The saturation field of a Heisenberg magnet on an infinite decorated chain of three sites per cell

Site i has spin sᵢ and spin vector Sᵢ (ħ = 1). H is the sum of h over all shifts of the site numbers by multiples of 3. When −BΣᵢ Sᵢᶻ is added, the fully polarized state is a ground state exactly when B ≥ B*. Enclose B* for
  (a) h = 2S₁·S₂ + S₁·S₃ + 2S₁·S₄ + 2S₃·S₄ + S₃·S₅ + 2S₃·S₆, with spin 1 on site 1; 1/2 on sites 2 and 3
  (b) h = 2S₁·S₂ + 2S₁·S₃ + S₁·S₄ + 2S₃·S₄ + 2S₃·S₅ + 2S₃·S₆, with all spins 1
  (c) h = S₁·S₂ + S₁·S₃ + S₁·S₄ + S₃·S₄ + S₃·S₅ + S₃·S₆, with spin 5/2 on sites 1 and 3; 1/2 on site 2
  (d) h = S₁·S₂ + S₁·S₃ + 2S₁·S₄ + S₃·S₄ + S₃·S₅ + S₃·S₆, with all spins 1

Bounds are rounded outwards (lower ones down, upper ones up). Percentages come from the rounded numbers as printed.

(a) Put nᵢ = sᵢ − Sᵢᶻ ≥ 0 and let J be the couplings. Counted from the polarized state, the energy is Σ Jnᵢnⱼ + Σ (B − Σⱼ Jsⱼ)nᵢ plus the transverse exchange. With |A|² = A†A, that exchange is the cross part of W/2, where
  W = (5/12)|S₁⁺ + 4S₂⁺|² + |S₁⁺ + S₄⁺|² + (1/6)|4S₃⁺ + S₄⁺|² + 2|S₃⁺ + S₆⁺|² + |S₁⁺ + S₃⁺ + S₄⁺|² + (1/9)|3S₃⁺ + S₄⁺ + 3S₅⁺|² + translates.
The rest of W is Σ κᵢSᵢ⁻Sᵢ⁺, and Sᵢ⁻Sᵢ⁺ = nᵢ(2sᵢ + 1 − nᵢ) ≤ 2sᵢnᵢ. Both W and Σ Jnᵢnⱼ are nonnegative and can be dropped. So no number of flips lowers the energy once B ≥ Σⱼ Jsⱼ + κᵢsᵢ at every site:
site | Σⱼ Jsⱼ | κᵢ | field
1 | 13/2 | 5/12 + 1 + 1 + 1/6 + 1 + 1 + 1/9 = 169/36 | 403/36
2 | 5/2 | 20/3 + 1 = 23/3 | 19/3
3 | 11/2 | 8/3 + 2 + 2 + 1 + 1 = 26/3 | 59/6
So B* ≤ 403/36.

One magnon, made by Σ uᵢSᵢ⁻, lowers the energy if B < Σ Jsᵢsⱼ(uᵢ − uⱼ)²/Σ sᵢuᵢ². With u = (4, −1, 1), changing sign from cell to cell,
  B* ≥ [2·5² + (1/2)·3² + 2·8² + (1/2)·2²]/[4² + 1²] = 369/34 ≥ 10.8529.

Hence 10.8529 ≤ B* ≤ 11.1945, a gap of 3.1% of the lower bound.

(b) Now
  W = 2|S₁⁺ + S₂⁺|² + |S₁⁺ + S₄⁺|² + (1/2)|S₃⁺ + 4S₅⁺|² + 2|S₃⁺ + S₄⁺ + S₆⁺|² + translates.
It is enough that B reach these fields:
site | Σⱼ Jsⱼ | κᵢ | field
1 | 8 | 2 + 1 + 1 + 2 = 6 | 14
2 | 4 | 2 + 8 = 10 | 14
3 | 10 | 1/2 + 2 + 2 = 9/2 | 29/2
So B* ≤ 29/2.

With u = (−1, 2, 8), changing sign from cell to cell,
  B* ≥ [2·3² + 2·9² + 2² + 2·7² + 2·10² + 2·16²]/[1² + 2² + 8²] = 994/69 ≥ 14.4057.

Hence 14.4057 ≤ B* ≤ 14.5, a gap of 0.65% of the lower bound.

(c) Now
  W = (1/4)|S₁⁺ + 4S₂⁺|² + (1/4)|S₃⁺ + 4S₅⁺|² + (1/4)|2S₁⁺ + S₃⁺ + 2S₄⁺|² + (1/4)|2S₃⁺ + S₄⁺ + 2S₆⁺|² + translates.
It is enough that B reach these fields:
site | Σⱼ Jsⱼ | κᵢ | field
1 | 21/2 | 1/4 + 1 + 1 + 1/4 = 5/2 | 67/4
2 | 5 | 4 + 4 = 8 | 9
3 | 21/2 | 1/4 + 1/4 + 1 + 1 = 5/2 | 67/4
So B* ≤ 67/4.

With u = (2, −1, −2), changing sign from cell to cell,
  B* ≥ [(5/2)·3² + (75/4)·4²]/[5·2² + (1/2)·1²] = 645/41 ≥ 15.7317.

Hence 15.7317 ≤ B* ≤ 16.75, a gap of 6.5% of the lower bound.

(d) Now
  W = (1/4)|S₁⁺ + 4S₂⁺|² + |S₁⁺ + S₄⁺|² + |S₃⁺ + S₅⁺|² + |S₃⁺ + S₆⁺|² + |S₁⁺ + S₃⁺ + S₄⁺|² + translates.
It is enough that B reach these fields:
site | Σⱼ Jsⱼ | κᵢ | field
1 | 7 | 1/4 + 1 + 1 + 1 + 1 = 17/4 | 45/4
2 | 2 | 4 + 1 = 5 | 7
3 | 5 | 1 + 1 + 1 + 1 = 4 | 9
So B* ≤ 45/4.

With u = (7, −1, 0), changing sign from cell to cell,
  B* ≥ [8² + 2·7² + 2·14² + 1²]/[7² + 1²] = 111/10 = 11.1.

Hence 11.1 ≤ B* ≤ 11.25, a gap of 1.4% of the lower bound.